Bounds from closed walks for the mass-imbalanced Hubbard model on the dimerized chain at n = 1

Spin-½ electrons move on an infinite one-dimensional lattice with sites A and B in each cell. Each cell's bonds, with the far end's cell offset in brackets, are of two types:
  α (strong): A–B, with t↑ = 1, t↓ = 0.4
  β (weak): B–A(1), with t↑ = 0.5, t↓ = 0.2
Each site has two bonds.

  H = Σ_bonds [−t↑ T↑_ij − t↓ T↓_ij] + Σ_sites U d_i,

with T↑_ij = c†_i↑ c_j↑ + h.c., T↓_ij = c†_i↓ c_j↓ + h.c., n_i = n_i↑ + n_i↓ and d_i = n_i↑ n_i↓. Here U = 10. There is n = 1 electron per site, with any magnetization, and e is the ground-state energy per site. What do closed walks prove about e and ⟨d⟩?

Bounds are rounded outwards (lower ones down, upper ones up), and quadrature weights so that they add up to 1. Gaps come from the printed bounds, as does the percentage after “at least”, which is rounded down.

The Langer–Mattis bound. The lattice is bipartite, with A on one side and B on the other, so averaging over particle–hole conjugation makes every ⟨n_iσ⟩ = ½. Then b_iσ = (2n_i,−σ − 1)c_iσ has {b, b†} = 1 and ⟨{c, b†}⟩ = 0, so c and b obey Pauli's principle as two orbitals would. Since d = (c†b + b†c)/4 + n_σ/2, H is quadratic in them apart from U/4 per site, and a level ε of the spin-up hopping matrix gives the block [[ε, 25/14], [25/14, 0]] for spin up and 0.4 times that for spin down, with U shared in the ratio of the hoppings. Filling the negative levels gives
  e ≥ 2.5 − avg √(0.49ε² + 6.25),
where avg is the mean over that matrix's spectrum. Freezing the down spins on either sublattice, with equal probability, puts the up spins in a staggered potential ±5, so
  e ≤ 2.5 − avg √(0.25ε² + 6.25).

At wave number k the levels solve ε² − 1.25 − cos k = 0. Let w count the walks of j steps to each site, weighted by the product of their t. Then Σw², averaged over the start, is M_2j = avg ε^2j.
  From A (and likewise B), by j:
    1: 1 on B; 0.5 on B(−1). Σw² = 1.25.
    2: 1.25 on A; 0.5 on A(−1), A(1). Σw² = 2.0625.
    3: 1.5 on B; 1.125 on B(−1); 0.5 on B(1); 0.25 on B(−2). Σw² = 3.828125.
    4: 2.0625 on A; 1.25 on A(−1), A(1); 0.25 on A(−2), A(2). Σw² = 1921/256.
    5: 2.6875 on B; 2.28125 on B(−1); 1.375 on B(1); 0.875 on B(−2); 0.25 on B(2); 0.125 on B(−3). Σw² ≈ 15.161.
Carried on to j = 6, this gives M_2 = 1.25, M_4 = 2.0625, M_6 = 3.828125, M_8 = 1921/256, M_10 ≈ 15.161 and M_12 ≈ 31.227. Numbers marked ≈ are rounded from exact fractions, which the later steps use.

In x = ε², the square root has negative even derivatives and positive odd ones. So Gauss's quadrature overestimates its mean, and Radau's, with an extra node at x = 0, underestimates it.
  One Gauss node, at M_2: e ≥ 2.5 − √(0.49 × 1.25 + 6.25) ≥ −0.1197.
  One Radau node, at M_4/M_2 = 1.65 with weight M_2²/M_4 = 25/33: 2.5 − (8/33) × 2.5 − (25/33)√(0.25 × 1.65 + 6.25) gives e ≤ −0.0615.
More nodes are zeros of the orthogonal polynomials P_(j+1) = εP_j − a_j P_(j−1), with a_j = 1.25, 0.4, 0.85, 5/17, 65/68, 17/65. Each sum is of weight × square root, and its bound is certified from unrounded values.
  Gauss, to M_6: 16x² − 40x + 17 = 0 at 0.54289 and 1.95711; 0.50000 × 2.55265 + 0.50000 × 2.68496 ≈ 2.61881, so e ≥ −0.1189.
  Radau, to M_8: 272x² − 760x + 421 = 0 at 0.76147 and 2.03265; 0.07601 × 2.50000 + 0.49415 × 2.53779 + 0.42984 × 2.59965 ≈ 2.56151, so e ≤ −0.0615.
  Gauss, to M_10: 64x³ − 240x² + 252x − 65 = 0 at 0.383975, 1.250000 and 2.116025; 0.333334 × 2.537351 + 0.333333 × 2.619637 + 0.333333 × 2.699417 ≈ 2.618802, so e ≥ −0.1189.
  Radau, to M_12: 4160x³ − 16688x² + 19420x − 5909 = 0 at 0.47561, 1.39493 and 2.14100; 0.02166 × 2.50000 + 0.36867 × 2.52367 + 0.30915 × 2.56880 + 0.30052 × 2.60485 ≈ 2.56151, so e ≤ −0.0615.
Walks of 16, 24 or 32 steps give −0.1189 ≤ e ≤ −0.0615, in <0.1 s. By Radau's rule the lower formula is at most −0.1188.

Anderson's bound instead spreads one cell of H − μN over equivalent terms of an operator h on the sites A0 B0 A1 B1 A2 B2, numbered from 1, and takes its lowest level over all particle numbers. Sites are named by position, so B1 is site B of cell 1. The best weights, at μ = 5, round to
  h = −0.05(T↓_12 + T↓_56)/2 − 0.35 T↓_34 − 0.2(T↓_23 + T↓_45)/2 − 0.1(T↑_12 + T↑_56)/2 − 0.9 T↑_34 − 0.5(T↑_23 + T↑_45)/2 − 0.02(d_1 + d_6)/2 + 2.17(d_2 + d_5)/2 + 17.85(d_3 + d_4)/2 + 0.01(n_1 + n_6)/2 − 1.09(n_2 + n_5)/2 − 8.92(n_3 + n_4)/2.
With 0, 1, 2, … electrons the lowest levels are about 0.00, −5.37, −9.11, −9.66, −10.206, −10.207, −10.208, −10.207, −10.206, −9.67, −9.12, −5.38, 0.00. The proved minimum gives e ≥ [−10.2081 + 5 × 2]/2 ≥ −0.1041.
Below, U varies, and the best bounds' gap is relative to |upper bound|. The upper bound is the better of the frozen state and a staggered Fermi sea.
U | Langer–Mattis | cluster | upper bound | gap
2.5 | −0.3607 | −0.3424 | −0.2373 | 44%
5 | −0.2201 | −0.1982 | −0.1214 | 63%
10 | −0.1189 | −0.1041 | −0.0615 | 69%
20 | −0.0608 | −0.0528 | −0.0311 | 70%
40 | −0.0306 | −0.0265 | −0.0156 | 70%
The cluster is better in every row. At large U the two formulas tend to −1.225/|U| and −0.625/|U|.

At U = 10, a matrix-product state of bond dimension 40 improves the upper bound to −0.1039, so at least 73% of the gap between the two 32-step bounds lies on the upper side. Thus −0.1041 ≤ e ≤ −0.1039. The lower bound comes from the cluster, as worked above. Since e is concave in U with slope ⟨d⟩, the chord to U = 20 gives ⟨d⟩ ≥ (−0.0528 + 0.1039)/10 ≥ 0.005, and that to U = 5 gives ⟨d⟩ ≤ (−0.1039 + 0.1982)/5 ≤ 0.019. Uncertified, the lower formula's slope is 0.011, and the best trial state has 0.010.